Building Bazley's bound for ¹Σ⁺, ³Σ⁺ and ³Π in He₂H³⁺ (line with spacings R and 2R, R = 1.25 bohr)

Two electrons move in the continuum around fixed nuclei: He(1), H and He(2) lie on a line in that order, with spacings R and 2R, where R = 1.25. In atomic units Ĥ = h₁ + h₂ + 1/r₁₂, with h = −∇²/2 − 2/r_He(1) − 1/r_H − 2/r_He(2). Energies omit the nuclear repulsion, 2/1.25 + 2/2.5 + 4/3.75 ≈ 3.467. The point group is C∞v, of whose rotations about the z axis only multiples of 45° are used to sort the states. In each of the sectors ¹Σ⁺ (totally symmetric), ³Σ⁺ and ³Π (transforming like x), the levels are E₀ ≤ E₁ ≤ …, with each multiplet counted once. Which configurations carry the lower bound on E₀?

Bounds are rounded outwards (lower ones down, upper ones up), and M's diagonal is rounded up with a margin. Gaps and percentages come from the printed numbers.

The states of h below −0.82 are counted by the eigenvalues above 1 of its Birman–Schwinger kernel. Expanding that in 1518 Sturmians, with a bound on the rest, shows that eigenvalue number 18 is at most 0.959, so there are only 17: 7×σ + 4×π + δ. Gaussian orbitals |i⟩ approximate those, and 5×σ + 3×π + δ more, marked °, allow for correlation. Bounds on their residuals prove h ≥ Σ eᵢ|i⟩⟨i| − 0.82(1 − P), where P projects on all 30. These are the main ones used below, with their radius about the centre of charge, their mean inverse distance from each kind of centre (which shows where they sit) and their e:

orbital | √⟨r²⟩ | ⟨1/r_He(1)⟩ | ⟨1/r_H⟩ | ⟨1/r_He(2)⟩ | e
1σ | 1.75 | 1.90 | 0.97 | 0.29 | −3.408
2σ | 2.09 | 0.29 | 0.42 | 1.95 | −2.950
3σ | 1.56 | 0.86 | 1.14 | 0.50 | −2.126
1π | 2.20 | 0.56 | 0.60 | 0.35 | −1.599
4σ | 2.9 | 0.53 | 0.55 | 0.33 | −1.358
2π | 2.7 | 0.40 | 0.41 | 0.51 | −1.285
5σ | 3.4 | 0.29 | 0.35 | 0.54 | −1.169
6σ | 2.9 | 0.53 | 0.47 | 0.51 | −1.117
3π | 3.8 | 0.34 | 0.37 | 0.30 | −0.896
4π | 3.9 | 0.33 | 0.32 | 0.31 | −0.854
8σ° | 2.8 | 0.76 | 0.98 | 0.41 | −0.679
9σ° | 3.1 | 0.47 | 0.47 | 0.68 | −0.548
6π° | 3.1 | 0.51 | 0.74 | 0.33 | −0.360

Without repulsion a configuration has its bare energy, the sum of its e. A state with an electron outside P is only known to lie above −3.408 − 0.82 = −4.228, a ceiling on every bound from these orbitals. Bazley's projection restores part of the repulsion: by Cauchy–Schwarz, 1/r₁₂ is at least the operator that is (Q r₁₂ Q)⁻¹ on a set Q of configurations and 0 elsewhere, so that replacement lowers every level. A bound is set either by an eigenvalue of the matrix inside Q or by something left outside. Q starts from the lowest configuration. Each later step adds the lowest one outside if that holds the bound down, and otherwise the one that gains most at that step. The first few give a certificate: with their bare energies D on a diagonal and a rounded matrix M ≥ Q r₁₂ Q, completing squares in D + M⁻¹ − x leaves as many negative ones as there are eigenvalues below x. That is done with the exact M⁻¹ and shown rounded, without terms under 0.0005, and rounding M and x can leave it a little below the table's row for the same configurations. The conclusions use each table's last row, and not these short certificates.

¹Σ⁺ has 12·13/2 (σ⊗σ) + 7·8/2 (π⊗π) + 2·3/2 (δ⊗δ) = 109 configurations. From above, 256 correlated Gaussians give −6.0685, which leaves 0.7475 to recover from bare (1σ)².

added to Q | its bare energy | bound set by | E₀ ≥ | recovered
(1σ)² | −3.408 − 3.408 = −6.816 | 1σ 2σ | −6.358 | 61.3%
1σ 2σ | −3.408 − 2.950 = −6.358 | Q's matrix | −6.086 | 97.7%
2σ 3σ | −2.950 − 2.126 = −5.076 | Q's matrix | −6.082 | 98.2%
1σ 5σ | −3.408 − 1.169 = −4.577 | Q's matrix | −6.080 | 98.5%
1σ 9σ° | −3.408 − 0.548 = −3.956 | Q's matrix | −6.079 | 98.6%
1σ 6σ | −3.408 − 1.117 = −4.525 | Q's matrix | −6.078 | 98.7%
1σ 3σ | −3.408 − 2.126 = −5.534 | Q's matrix | −6.078 | 98.7%
all 109 |  | Q's matrix | −6.072 | 99.5%

For the first three, with x = −6.082:

rows of M | rows of M⁻¹, to four decimals | diagonal of D + M⁻¹ − x
1.132  −0.202  0.073 | 0.8934  0.0496  −0.0174 | 0.1594
−0.202  3.495  −0.404 | 0.0496  0.2941  0.0445 | 0.0181
0.073  −0.404  2.591 | −0.0174  0.0445  0.3934 | 1.3994

The quadratic form is about 1.399(v₃ − 0.012v₁ + 0.032v₂)² + 0.159(v₁ + 0.315v₂)² + 0.0009v₂². Outside Q nothing is below (2σ)² at −5.900, so E₀ ≥ −6.082. Ignoring everything outside Q, (1σ)² alone, with its own ⟨r₁₂⟩, would give the false −6.816 + 1/1.131 ≈ −5.932.

³Σ⁺ has 12·11/2 (σ⊗σ) + 7·6/2 (π⊗π) + 2·1/2 (δ⊗δ) = 88 configurations. From above, 256 correlated Gaussians give −6.0620, which leaves 0.2960 to recover from bare 1σ 2σ.

added to Q | its bare energy | bound set by | E₀ ≥ | recovered
1σ 2σ | −3.408 − 2.950 = −6.358 | Q's matrix | −6.076 | 95.3%
2σ 3σ | −2.950 − 2.126 = −5.076 | Q's matrix | −6.071 | 97.0%
1σ 3σ | −3.408 − 2.126 = −5.534 | Q's matrix | −6.069 | 97.6%
1σ 5σ | −3.408 − 1.169 = −4.577 | Q's matrix | −6.068 | 98.0%
1σ 9σ° | −3.408 − 0.548 = −3.956 | Q's matrix | −6.067 | 98.3%
2σ 4σ | −2.950 − 1.358 = −4.308 | Q's matrix | −6.066 | 98.6%
2σ 8σ° | −2.950 − 0.679 = −3.629 | Q's matrix | −6.066 | 98.6%
all 88 |  | Q's matrix | −6.064 | 99.3%

For the first three, with x = −6.071:

rows of M | rows of M⁻¹, to four decimals | diagonal of D + M⁻¹ − x
3.55  −0.48  −0.30 | 0.2921  0.0499  0.0429 | 0.0051
−0.48  2.79  0.02 | 0.0499  0.3670  0.0038 | 1.3620
−0.30  0.02  2.02 | 0.0429  0.0038  0.5014 | 1.0384

The quadratic form is about 1.362(v₂ + 0.037v₁ + 0.003v₃)² + 1.038(v₃ + 0.041v₁)² + 0.0015v₁². Outside Q nothing is below 1σ 4σ at −4.766, so E₀ ≥ −6.071, against the table's −6.069.

³Π has 12·7 (σ⊗π) + 7·2 (π⊗δ) = 98 configurations. From above, 256 correlated Gaussians give −4.5634, which leaves 0.4436 to recover from bare 1σ 1π.

added to Q | its bare energy | bound set by | E₀ ≥ | recovered
1σ 1π | −3.408 − 1.599 = −5.007 | 1σ 2π | −4.693 | 70.8%
1σ 2π | −3.408 − 1.285 = −4.693 | Q's matrix | −4.590 | 94.0%
1σ 3π | −3.408 − 0.896 = −4.304 | Q's matrix | −4.587 | 94.7%
1π 4σ | −1.599 − 1.358 = −2.957 | Q's matrix | −4.584 | 95.4%
3σ 2π | −2.126 − 1.285 = −3.411 | Q's matrix | −4.582 | 95.8%
1σ 6π° | −3.408 − 0.360 = −3.768 | Q's matrix | −4.580 | 96.3%
1σ 4π | −3.408 − 0.854 = −4.262 | Q's matrix | −4.579 | 96.5%
all 98 |  | Q's matrix | −4.569 | 98.7%

For the first three, with x = −4.589:

rows of M | rows of M⁻¹, to four decimals | diagonal of D + M⁻¹ − x
2.35  −0.59  0.33 | 0.4481  0.0744  −0.0279 | 0.0301
−0.59  3.33  −0.60 | 0.0744  0.3217  0.0455 | 0.2177
0.33  −0.60  3.70 | −0.0279  0.0455  0.2801 | 0.5651

The quadratic form is about 0.565(v₃ − 0.049v₁ + 0.081v₂)² + 0.214(v₂ + 0.358v₁)² + 0.0013v₁². Outside Q nothing is below 2σ 1π at −4.549, so E₀ ≥ −4.589, against the table's −4.587.

Taking out of the full Q every configuration with an orbital of one symmetry lowers the bounds by:

orbitals | ¹Σ⁺ | ³Σ⁺ | ³Π
σ | 0.744 (to bare (1σ)²) | 0.294 (to bare 1σ 2σ) | 0.438 (to bare 1σ 1π)
π | 0.001 | 0.001 | 0.438 (to bare 1σ 1π)
δ | under 0.001 | under 0.001 | 0.002

The full bounds took 10 s. In the vector that attains each (uncertified), the slack comes from the projected repulsion and from replacing h by e. Those two parts reach from the unrounded bound up to that vector's own true energy, and so need not add up to the gap to the Gaussians' upper bound. That gap is also given relative to the ionization energy (the ion's ground energy, from a separate trial function, less this level's upper bound: −3.407 + 6.068 = 2.661 for ¹Σ⁺, −3.407 + 6.062 = 2.655 for ³Σ⁺, −3.407 + 4.563 = 1.156 for ³Π).

sector | leading weights | true − projected repulsion | ⟨h₁ + h₂⟩ − bare | gap
¹Σ⁺ | 1σ 2σ 0.934, (1σ)² 0.059, (2σ)² 0.0029 | 0.3100 − 0.3082 = 0.0018 | 0.0019 | 0.0035 (0.13%)
³Σ⁺ | 1σ 2σ 0.996, 1σ 3σ 0.0016, 2σ 3σ 0.0013 | 0.2903 − 0.2900 = 0.0003 | 0.0017 | 0.0020 (0.075%)
³Π | 1σ 1π 0.828, 1σ 2π 0.155, 1σ 3π 0.0088 | 0.3785 − 0.3759 = 0.0026 | 0.0029 | 0.0056 (0.48%)